Four protons and nine neutrons in the 0g9/2 shell with an attraction in J = 3 pairs alone: bounds on the lowest I = 7/2, T = 5/2 level

Four protons and nine neutrons occupy one j = 9/2 orbit, a finite basis of 20 states. In MeV,
H = −n₃,
where n_J counts the pairs of angular momentum J = 0, …, 9 (isospin 1 for even J, 0 for odd). The lowest level thus has as many J = 3 pairs as its quantum numbers permit. Bound E, the lowest of the twelve levels with total spin I = 7/2 and isospin T = 5/2.

After allowing for any numerical error, bounds are rounded outwards (lower ones down, upper ones up). Gaps and percentages come from the printed numbers.

⟨H⟩ depends only on the mean n_J ≥ 0, so minimizing it under any conditions that every state obeys bounds E from below. There are 13·12/2 = 78 pairs, so E ≥ 78·(−1) = −78. Written as a sum over pairs, T² fixes Y = n₀ + n₂ + n₄ + n₆ + n₈ at T(T + 1)/2 + 3·13·11/8 = 58. Likewise I² fixes X = 2 n₁ + 6 n₂ + 12 n₃ + 20 n₄ + 30 n₅ + 42 n₆ + 56 n₇ + 72 n₈ + 90 n₉ at I(I + 1) + 13·11·j(j + 1) = 63/4 + 14157/4 = 3555. These sum rules give −20.00, at n₃ = 20, n₆ = 287/10 and n₈ = 293/10.

The square of the rank-k multipole operator (k = 2, …, 9) can't be negative. Recoupled into pairs, it is G_k = 13 + 2 Σ R_k(J) n_J ≥ 0, with R_k(J) = −10(−1)^J{9/2 9/2 J; 9/2 9/2 k} (a 6j symbol). The isovector one (k ≥ 1) is G′_k = 39 + 2 (Σ_(J even) − 3 Σ_(J odd)) R_k(J) n_J ≥ 0. The seven holes form pairs too. In a channel of w = 2J + 1 (singlet) or 3(2J + 1) (triplet) states, reordering the operators counts h_J = n_J + w(1 − 2·13/20) ≥ 0 of them, so n₀ ≥ 9/10, n₁ ≥ 9/10, n₂ ≥ 9/2, n₃ ≥ 21/10, n₄ ≥ 81/10, n₅ ≥ 33/10, n₆ ≥ 117/10, n₇ ≥ 9/2, n₈ ≥ 153/10 and n₉ ≥ 57/10. The SO(5) quasi-spin Casimir gives n₀ = [(13 − v)(13 − v)/4 + t(t + 1) − 35/4]/10 at seniority v and reduced isospin t. State counting allows (v, t) = (3, 3/2), (3, 1/2), (5, 5/2) and (5, 3/2), with n₀ = 2, 17/10, 8/5 and 11/10, so 11/10 ≤ n₀ ≤ 2.

Of these 29 inequalities the minimum violates 16. Each step imposes the violated one that raises the bound most. Only the closest runners-up are named, and bounds come from the unrounded minima.
1. Imposing n₉ ≥ 57/10 gives E ≥ −14.30, at n₃ = 143/10, n₆ = 43.52, n₈ = 362/25 and n₉ = 57/10. In its place, G′₅ (which was −36) would give −14.60, n₇ ≥ 9/2 would give −15.50 and n₅ ≥ 33/10 would give −16.70.
2. Imposing n₇ ≥ 9/2 gives E ≥ −9.80, at n₃ = 49/5, n₆ = 50.12, n₇ = 9/2, n₈ = 197/25 and n₉ = 57/10. In its place, n₅ ≥ 33/10 would give −11.00, G′₅ (which was −19) would give −12.83 and n₁ ≥ 9/10 would give −13.40.
3. Imposing n₅ ≥ 33/10 gives E ≥ −6.50, at n₃ = 13/2, n₅ = 33/10, n₆ = 521/10, n₇ = 9/2, n₈ = 59/10 and n₉ = 57/10. In its place, n₁ ≥ 9/10 would give −8.90.
4. Imposing n₁ ≥ 9/10 gives E ≥ −5.60, at n₁ = 9/10, n₃ = 28/5, n₅ = 33/10, n₆ = 259/5, n₇ = 9/2, n₈ = 31/5 and n₉ = 57/10. In its place, n₀ ≥ 9/10 would give no gain.
5. Imposing n₀ ≥ 9/10 gains nothing, but moves the minimum to n₀ = 9/10, n₁ = 9/10, n₃ = 28/5, n₅ = 33/10, n₆ = 49.64, n₇ = 9/2, n₈ = 373/50 and n₉ = 57/10.
6. Imposing n₂ ≥ 9/2 gains nothing, but moves the minimum to n₀ = 9/10, n₁ = 9/10, n₂ = 9/2, n₃ = 28/5, n₅ = 33/10, n₆ = 39.74, n₇ = 9/2, n₈ = 643/50 and n₉ = 57/10.
7. Imposing n₄ ≥ 81/10 gains nothing, but moves the minimum to n₀ = 9/10, n₁ = 9/10, n₂ = 9/2, n₃ = 28/5, n₄ = 81/10, n₅ = 33/10, n₆ = 257/10, n₇ = 9/2, n₈ = 94/5 and n₉ = 57/10.
8. G₂ = 13 + (66 n₀ + 58 n₁ + 43 n₂ + 23 n₃ + n₄ − 19 n₅ − 32 n₆ − 32 n₇ − 12 n₈ + 36 n₉)/33 is −5.41 there. Imposing G₂ ≥ 0 gains nothing, but moves the minimum to n₀ = 139/60, n₁ = 9/10, n₂ = 9/2, n₃ = 28/5, n₄ = 81/10, n₅ = 33/10, n₆ = 223/10, n₇ = 9/2, n₈ ≈ 20.78 and n₉ = 57/10.
9. G₆ = 13 + (858 n₀ + 130 n₁ − 416 n₂ − 160 n₃ + 328 n₄ + 104 n₅ − 365 n₆ + 247 n₇ − 75 n₈ + 9 n₉)/429 is −1.45 there. Imposing G₆ ≥ 0 gains nothing, but moves the minimum to n₀ ≈ 1.50, n₁ = 9/10, n₂ = 9/2, n₃ = 28/5, n₄ ≈ 10.25, n₅ = 33/10, n₆ ≈ 20.53, n₇ = 9/2, n₈ ≈ 21.22 and n₉ = 57/10.
10. G₇ = 13 − (43758 n₀ − 5746 n₁ − 21216 n₂ + 11424 n₃ + 11288 n₄ − 19176 n₅ + 12597 n₆ − 4603 n₇ + 927 n₈ − 81 n₉)/21879 is −2.5 there. Imposing G₇ ≥ 0 gains nothing, but moves the minimum to n₀ = 9/10, n₁ = 9/10, n₂ ≈ 5.27, n₃ = 28/5, n₄ ≈ 11.08, n₅ = 33/10, n₆ ≈ 18.83, n₇ = 9/2, n₈ ≈ 21.91 and n₉ = 57/10.
11. Imposing n₀ ≥ 11/10 gains nothing, but moves the minimum to n₀ = 11/10, n₁ = 9/10, n₂ ≈ 5.420, n₃ = 28/5, n₄ ≈ 10.673, n₅ = 33/10, n₆ ≈ 18.735, n₇ = 9/2, n₈ ≈ 22.071 and n₉ = 57/10.
Now all 29 hold, and n₀ ≥ 9/10, n₂ ≥ 9/2, n₄ ≥ 81/10 and G₂ are no longer tight. The linear program's multipliers give a certificate, in which no term after the first is negative in this sector. Using Σ n_J = 78,
H = −5.6 + h₉ + h₇ + h₅ + h₁ + (Y − 58) ≥ −5.6.
Leaving out one group at a time, the linear program falls to −6.93 without the hole pairs, and can spare seniority, the G′_k, the even-rank G_k or the odd-rank G_k.

Trial states in this sector bound E from above. One of greatest G₂, with n_J ≈ 1.49, 1.29, 7.48, 2.65, 12.12, 3.81, 15.54, 5.14, 21.37, 7.11, gives E ≤ −2.64. The best I = 7/2, T = 5/2 vector in 123 determinants (90 ms), with n_J ≈ 1.39, 1.24, 6.41, 3.53, 11.14, 4.14, 17.10, 5.09, 21.96, 6.00, gives E ≤ −3.53. The best vector's excess of 2.07 MeV over −5.60 comes from the certificate's terms (multiplier times value in the unrounded state), led by 1·0.836 for h₅ (40%), 1·0.592 for h₇ (29%), 1·0.337 for h₁ (16%) and 1·0.301 for h₉ (15%).

For O of the form a†a†a† (T1) or a†a†a (T2), the three-body terms of O†O + OO† ≥ 0 cancel, which leaves 49 matrix conditions on the n_J, of size ≤ 10. Step 11 violates ten, above all T2 at rank 5/2 and isospin 1/2. That one implies 99 n₀ − 25 n₁ − 4 n₂ − 45 n₃ + 52 n₄ + 86 n₅ − 37 n₆ + 61 n₇ − 10 n₈ − 25 n₉ ≥ 0, where step 11 has −130, and this cut alone gains nothing. With all 49, a minimum (uncertified) has n_J ≈ 1.60, 0.96, 5.99, 4.82, 10.47, 4.02, 17.03, 4.50, 22.90, 5.70.
conditions | E ≥ | gap | time
sum rules | −20.00 | 1681% | <1 ms
linear program | −5.60 | 211% | 4 ms
+ T1 | −5.60 | 211% | 30 ms
+ T2 | −4.83 | 133% | 0.1 s
Gaps to the upper bound are shares of the 0.98 MeV of binding below −2.55, the mean energy of all T = 5/2 states. So −4.83 ≤ E ≤ −3.53 MeV, with the lower bound from the T2 row, whose own certificate isn't printed.

For 13 nucleons and I = 7/2, each isospin has its own value of Y, and so its own two lower bounds and upper bound:
T | levels | linear program | + T1, T2 | E ≤
1/2 | 55 | −8.60 | −6.36 | −5.48
3/2 | 43 | −7.92 | −5.82 | −4.53
5/2 | 12 | −5.60 | −4.83 | −3.53
7/2 | 1 | −2.10 | −2.10 | −2.09
The best trial state has T = 1/2, but these figures don't exclude T = 3/2 as the lowest.